Temple and Schur bounds for Mn₄ as a square

All 4 sites are Mn²⁺ (s = 5/2). H = Σ J Sᵢ·Sⱼ over 4 bonds (model values, cm⁻¹):
J = 4 on 1–2
J = 2 on 1–4, 2–3, 3–4
Bound E(S), the lowest energy of total spin S, and find the ground state's spin.

Bounds are rounded outwards (lower ones down, upper ones up), and the squared elements w and the terms of Schur's sum are rounded up. Errors and differences come from the printed numbers.

With S(…) summing spins, H is H₀ = 2 S(1,3)·S(2,4) plus V = 2 S₁·S₂. If S(1,3) and S(2,4) have spins a and b, H₀ has Kambe's levels ε = −a(a+1) − b(b+1) + S(S+1). Also 2 S₁·S₂ ≥ −2×(5/2)×(5/2 + 1) = −17.5.

By Weyl, a sector's nth level is at least its nth ε − 17.5; ρ is this bound for n = 2. Its first Kambe state has ⟨H⟩ = η ≥ E, where each bond of V adds J × projection factors × the dot product of the groups it joins. V's squared elements w to other states follow from 6j symbols, and only nonzero ones are listed. Temple gives E ≥ η − Σw/(ρ − η) if η < ρ. The Schur complement gives E ≥ L if L < ρ and Σ w/(ε − 17.5 − L) ≤ η − L.

S = 0, 6 multiplets: (a, b) = (5, 5) at ε = −60, (4, 4) at −40, (3, 3) at −24, (2, 2) at −12, …
  η = −60 + 2×(1/2)×(1/2)×(−30) = −75, and ρ = −57.5.
  To (4, 4) at −40: w = 2²×275/144 < 7.639
  Temple: E ≥ −75 − 7.639/17.5 ≥ −75.437.
  Schur: L = −75.427 works, as 7.639/17.927 ≤ 0.4262 ≤ 0.427.

S = 1, 15 multiplets: (a, b) = (5, 5) at ε = −58, (4, 5) at −48, (5, 4) at −48, (4, 4) at −38, …
  η = −58 + 2×(1/2)×(1/2)×(−29) = −72.5, and ρ = −65.5.
  To (4, 5) at −48: w = 2²×3/8 = 1.5
  To (5, 4) at −48: w = 2²×3/8 = 1.5
  To (4, 4) at −38: w = 2²×11/6 < 7.334
  Temple: E ≥ −72.5 − 10.334/7 ≥ −73.977.
  Schur: L = −73.297 works, as 1.5/7.797 + 1.5/7.797 + 7.334/17.797 ≤ 0.1924 + 0.1924 + 0.4121 = 0.7969 ≤ 0.797.

Diagonalization certifies −75.30879 ≤ E(0) ≤ −75.30878. Errors from that upper end, relative to η − E ≈ −75 + 75.30878 = 0.30878, with Schur and Ritz keeping the lowest Kambe states exactly:
  Weyl: ≥ −77.5 (710%)
  Temple: ≥ −75.437 (42%)
  1 state: ≥ −75.427 (38%), ≤ −75 (100%)
  2 states: ≥ −75.3111 (0.75%), ≤ −75.3019 (2.2%)
  3 states: ≥ −75.30883 (0.016%), ≤ −75.30866 (0.039%)
Second-order perturbation theory, −75 − 7.639/20 ≈ −75.382, is too low by 24% of η − E.

For other spins Weyl gives E(2) ≥ −71.5 from (5, 5), E(3) ≥ −65.5 from (5, 5), E(4) ≥ −57.5 from (5, 5), and no less for the rest. So S = 0 is lowest, by between −73.297 + 75.30878 = 2.01178 and −72.5 + 75.30879 = 2.80879 cm⁻¹.